A Delsarte–Yudin test of the axes through a regular simplex with 16 vertices as a ground state of 1/r⁴ on ℝP¹⁴

N = 16 undirected axes in ℝ¹⁵ act as classical particles. Two at an angle θ have the distance r = sin θ. The energy E sums 1/r⁴ over all 120 pairs, and E₀ is its minimum. The candidate is the axes through the vectors in ℝ¹⁶ with 1 entry 15 and 15 entries −1, normalized, in the hyperplane of zero sum.

Bounds are rounded outwards (lower ones down, upper ones up).

Each has squared length 240. Moving j of the positive entries, in C(1, j) C(15, j) ways, lowers the dot product by 256j, so the inner product of the unit vectors is 1 − (16/15)j. For axes these inner products are squared.

With t = cos²θ, a pair has f(t) = 1/(1 − t)². The zonal polynomials of ℝP¹⁴ are P₁ = (15t − 1)/14, P₂ = (323t² − 102t + 3)/224, P₃ = (3059t³ − 1995t² + 285t − 5)/1344, … Decimals are calculated from unrounded values, and then rounded.
t | partners n | f | P₁ | P₂ | P₃
1/225 | 15 | 50625/50176 | −1/15 | 577/50625 | −0.0028069
So E/N = ½ Σ n f = 759375/100352. The candidate's structure factors S_k = 1 + Σ n P_k are S₁ = 0, S₂ = 3952/3375, S₃ = 0.95790, so it's a 1-design. Any configuration's S_k are sums of squares, and for h = Σ c_k P_k,
2E/N = 16c₀ − h(1) + Σ n (f − h) + Σ_(k≥1) c_k S_k.
A bound needs h ≤ f and c₁, c₂, … ≥ 0.

Equality needs h to touch f at the candidate's value of t, tangentially. That takes degree 1, which the design's strength covers. At t = 1/225, f = 50625/50176 and f′ = 2.026905, so the tangent is h = 455625/401408 + (759375/401408) P₁. The slack f − h = (50625/5619712)(t − 1/225)²(337 − 225t)/(1 − t)² is nonnegative on [0, 1).

Hence E₀/N ≥ (16c₀ − h(1))/2 = (16 × 455625/401408 − 151875/50176)/2. Both slack sums vanish exactly on the candidate, so it is a ground state, and 7.56711 ≤ E₀/N ≤ 7.56712. Newton's products have no negative coefficient on P₁, P₂, …, so the proof works for every f with nonnegative derivatives: the candidate is universally optimal in Cohn and Kumar's sense.